NO¹⁴⁺ at a bond length of 0.4, lowest π state: a lower bound from the local energy, built term by term

An electron moves around two fixed nuclei on the z axis: A, of charge 8, at z = −0.2, and B, of charge 7, at z = 0.2. Its distances are a from A and b from B. E is the lowest level with angular momentum 1 about the z axis. In atomic units, without the constant Coulomb energy between A and B,
  H = −∇²/2 + V, with V = −8/a − 7/b.
A large variational calculation gives E ≈ −21.7680 (computed), and the continuum for this symmetry starts at 0. The task is to prove a lower bound without a basis set.

Use the prolate spheroidal coordinates λ = 5(a + b)/2 and μ = 5(a − b)/2, and let p = λ² − μ², so that λ ≥ 1, −1 ≤ μ ≤ 1 and V = 5μ/p − 75λ/p. The lowest state is unique and has no nodes beyond those that its symmetry forces, so it is χ times a function of λ and μ, where χ = x + iy. As ∇²χ = 0, ∇²(χf) = χΔf, where Δf = ∇²f + 2∇χ·∇f/χ. Then
  |∇λ|² = 25(λ² − 1)/p, |∇μ|² = 25(1 − μ²)/p, ∇λ·∇μ = 0, Δλ = 100λ/p, Δμ = −100μ/p.

The local energy of φ = χ exp(−S) is
  W = Hφ/φ = V + ΔS/2 − |∇S|²/2.
For any state ψ of this form, integration by parts gives ⟨ψ|H − W|ψ⟩ = ∫|∇ψ − ψ∇φ/φ|²/2 ≥ 0, so E ≥ inf W (Barta's inequality). Here S must be finite inside the region. It may have cusps, but no kink across a surface, which would add a delta function to W. W is concave in the coefficients of S, so optimizing them is a convex problem with one constraint for each configuration, and only a few constraints are active. Adding a multiple of f to S changes W at the rate Δf/2 − ∇S·∇f. It can raise the best bound by at most its coefficient times the sum of these rates, weighted by the active constraints' Lagrange multipliers. Limits are for ε → 0⁺. Where W diverges, the constraint is that its leading coefficient is not negative, and the rates are those of that coefficient. The rates use the printed coefficients. Multipliers and optimized values are only computed. The multipliers add up to 1, apart from those where W diverges, and negligible ones are left out. “Proved” means that W ≥ the bound, with its denominators cleared, was verified rigorously for all configurations by Bernstein subdivision. Proved bounds are rounded down, and the gaps and their percentages come from the bounds and E as printed.

Start with S = αλ + βμ, for which
  W = −25α²(λ² − 1)/(2p) − 25β²(1 − μ²)/(2p) + 25(2α − 3)λ/p + 5(1 − 10β)μ/p.
With β = 0.1 and α = 1.5, E ≥ −28.2 is proved, which leaves a gap of 6.4 to the computed E.
At the optimum, the active constraints are:
  (1) λ = 3, μ = 1 (on the axis, 0.40 from B): W = −25α²/2 + 75α/4 − 25β/4 − 55/2, multiplier 1
  (2) λ = 1, μ = ε − 1 (at A): εW → 25α + 25β − 40, multiplier 0.5
  (3) λ = 1 + ε, μ = 1 (at B): εW → 25α − 25β − 35, multiplier 0.25
Constraint (1) lies on μ = 1, where
  W = −25α²/2 + 5(1 − 10β)/(λ² − 1) + 25(2α − 3)λ/(λ² − 1).

Each new term comes from a scan of simple ones, with constants sized from the variational wave function. Every candidate in turn is added, with all the coefficients roughly optimized, and one is picked by how much of the gap it closes, with a penalty for a long Δf. The other candidates shown are sampled afterwards, favouring those that gain, but leaving out any that beat it or nearly tie. Pairs of the candidates shown are tried too, though some may be skipped. A pair is kept only if it looks clearly better than those tried that include the term picked and have no tiny coefficient. The search also tries dropping a term that it added earlier, or changing any constant in it. These tries are reported only when they are adopted.

Round 1. About 19 candidates are tried for a term γf, including these:
  f = ln(λ), Δf = 25(1/λ² + 3)/p.
  f = μ⁵, Δf = 500(μ³ − 2μ⁵)/p.
  f = μ⁶, Δf = 150(5μ⁴ − 9μ⁶)/p.
  f = μ²/(0.5 + μ²), Δf = (50(1 − 5μ²)/(0.5 + μ²) + 50(9μ⁴ − 5μ²)/(0.5 + μ²)² + 200(μ⁴ − μ⁶)/(0.5 + μ²)³)/p.
  f = 1/(4 − μ), Δf = (50(1 − μ²)/(4 − μ)³ − 100μ/(4 − μ)²)/p.
With all the coefficients optimized again:
  f | rates at (1), (2), (3) | weighted sum | best γ | bound
  ln(λ) | −7.6, 25, 25 | 11 | no gain (meaning under about 1% of what is left to gain)
  μ⁵ | −31.3, 125, −125 | −0.05 | no gain
  μ⁶ | −38, −150, −150 | −150 | −0.11 | −24.2
  μ²/(0.5 + μ²) | −2.8, −11, −11 | −11 | −0.35 | −25.2
  1/(4 − μ) | −0.69, 1, −2.8 | −0.89 | −14 | −22.5
Keep 1/(4 − μ), so that S = αλ + βμ + γ/(4 − μ).
With γ = −14, β = 0.99 and α = 1.25, E ≥ −22.5 is proved, which leaves a gap of 0.73.
At the optimum, the active constraints are:
  (1) λ = 2.08, μ = 0.29 (0.36 from B): multiplier 0.82
  (2) λ = 2.1, μ = −1 (on the axis, 0.22 from A): multiplier 0.18
Constraint (2) lies on μ = −1, where
  W = −25α²/2 + (50β + 2γ − 5)/(λ² − 1) + 25(2α − 3)λ/(λ² − 1).

Round 2. About 18 candidates are tried for a term δf, including these:
  f = λ/(2 + λ), Δf = (100λ/(2 + λ) + 50(1 − 3λ²)/(2 + λ)² + 50(λ³ − λ)/(2 + λ)³)/p.
  f = λ/(10 + λ), Δf = (100λ/(10 + λ) + 50(1 − 3λ²)/(10 + λ)² + 50(λ³ − λ)/(10 + λ)³)/p.
  f = μ⁵.
  f = 1/(2 − μ), Δf = (50(1 − μ²)/(2 − μ)³ − 100μ/(2 − μ)²)/p.
With all the coefficients optimized again:
  f | rates at (1), (2) | weighted sum | best δ | bound
  λ/(2 + λ) | −0.58, −0.78 | −0.62 | −0.56 | −22.14
  λ/(10 + λ) | −0.11, −0.17 | −0.12 | −1.4 | −22.32
  μ⁵ | 1.2, 73 | 14 | 0.038 | −22.30
  1/(2 − μ) | −0.039, 1.6 | 0.26 | 0.82 | −22.27
Keep λ/(2 + λ), so that S = αλ + βμ + γ/(4 − μ) + δλ/(2 + λ).
With δ = −0.56, γ = −14, β = 0.98 and α = 1.306, E ≥ −22.15 is proved, which leaves a gap of 0.38.
At the optimum, the active constraints are:
  (1) λ = 2.7, μ = 0.3 (0.48 from B): multiplier 0.55
  (2) λ = 1.42, μ = 0.29 (0.23 from B): multiplier 0.25
  (3) λ = 2.7, μ = −1 (on the axis, 0.34 from A): multiplier 0.17
  (4) λ = 1.4, μ = −1 (on the axis, 0.080 from A): multiplier 0.03

Round 3. Try other constants in the term 1/(4 − μ), written as 1/(1 + k − μ):
  k = 0.5: −23.33
  k = 1: −22.74
  k = 10: −21.85
  k = 20: −21.80
Keep k = 20, so that S = αλ + βμ + γ/(21 − μ) + δλ/(2 + λ).
With δ = −0.6, γ = −1680, β = 3.9198 and α = 1.2938, E ≥ −21.798 is proved, which leaves a gap of 0.030.
At the optimum, the active constraints are:
  (1) λ = 2.71, μ = 0.36 (0.47 from B): multiplier 0.727
  (2) λ = 1.42, μ = −0.61 (0.16 from A): multiplier 0.17
  (3) λ = 1.42, μ = 0.36 (0.21 from B): multiplier 0.1
  (4) λ = 2.7, μ = −0.6 (0.42 from A): multiplier 0.003

Round 4. About 14 candidates are tried for a term ηf, including these:
  f = μ³, Δf = 150(μ − 3μ³)/p.
  f = μ²/(0.2 + μ²), Δf = (50(1 − 5μ²)/(0.2 + μ²) + 50(9μ⁴ − 5μ²)/(0.2 + μ²)² + 200(μ⁴ − μ⁶)/(0.2 + μ²)³)/p.
  f = 1/(2 − μ).
  f = μ²/(0.5 + μ²).
With all the coefficients optimized again:
  f | rates at (1), (2), (3), (4) | weighted sum | best η | bound
  μ³ | 2.3, −0.20, 8.9, −0.28 | 2.5 | 0.0028 | −21.7939
  μ²/(0.2 + μ²) | −6.4, −21, −24, −5.1 | −11 | −0.00069 | −21.7915
  1/(2 − μ) | −0.22, 2.8, −0.83, 0.66 | 0.24 | 0.066 | −21.7841
  μ²/(0.5 + μ²) | −1.5, −17, −5.8, −4.0 | −4.6 | −0.0025 | −21.7901
Keep 1/(2 − μ), so that S = αλ + βμ + γ/(21 − μ) + δλ/(2 + λ) + η/(2 − μ).
With η = 0.066, δ = −0.6, γ = −1742, β = 4.0473 and α = 1.2931, E ≥ −21.7846 is proved, which leaves a gap of 0.017.
At the optimum, the active constraints are:
  (1) λ = 2.72, μ = 0.44 (0.46 from B): multiplier 0.681
  (2) λ = 1.43, μ = −0.47 (0.19 from A): multiplier 0.25
  (3) λ = 1.43, μ = 0.44 (0.20 from B): multiplier 0.03
  (4) λ = 2.7, μ = 1 (on the axis, 0.34 from B): multiplier 0.03
  (5) λ = 2.7, μ = −0.5 (0.44 from A): multiplier 0.009

Round 5. About 13 candidates are tried for a term ζf, including these:
  f = ln(1 + λ + μ), Δf = (100(λ − μ)/(1 + λ + μ) + 25(μ² − λ²)/(1 + λ + μ)²)/p.
  f = μ²/(0.5 + μ²).
  f = μ⁵.
  f = ln(2 + λ + μ), Δf = (100(λ − μ)/(2 + λ + μ) + 25(μ² − λ²)/(2 + λ + μ)²)/p.
  f = μ²/(0.05 + μ²), Δf = (50(1 − 5μ²)/(0.05 + μ²) + 50(9μ⁴ − 5μ²)/(0.05 + μ²)² + 200(μ⁴ − μ⁶)/(0.05 + μ²)³)/p.
With all the coefficients optimized again:
  f | rates at (1), (2), (3), (4), (5) | weighted sum | best ζ | bound
  ln(1 + λ + μ) | −3.5, 13, 2.1, −4.3, −3.0 | 0.77 | no gain
  μ²/(0.5 + μ²) | −3.0, −11, −12, −3.5, −3.3 | −5.3 | −0.0016 | −21.7774
  μ⁵ | 1.8, −8.7, 7.1, −40, −2.5 | −2.0 | −0.0027 | −21.7813
  ln(2 + λ + μ) | −2.7, 9.4, 1.9, −3.4, −2.1 | 0.45 | no gain
  μ²/(0.05 + μ²) | −7.3, −23, −28, −0.72, −5.0 | −12 | −0.000094 | −21.7831
Keep μ²/(0.5 + μ²), so that S = αλ + βμ + γ/(21 − μ) + δλ/(2 + λ) + η/(2 − μ) + ζμ²/(0.5 + μ²).
With ζ = −0.0016, η = 0.056, δ = −0.603, γ = −1708, β = 3.9725 and α = 1.29315, E ≥ −21.7778 is proved, which leaves a gap of 0.0098.

In all, S = 1.29315λ + 3.9725μ − 1708/(21 − μ) − 0.603λ/(2 + λ) + 0.056/(2 − μ) − 0.0016μ²/(0.5 + μ²)
gives E ≥ −21.7778. The gap is 0.15% of the first one, and 0.045% of the binding energy. Optimized, all the terms give −21.7774, and leaving out one that was added earlier would give:
  without 1/(21 − μ): −22.49
  without λ/(2 + λ): −22.13
  without 1/(2 − μ): −21.790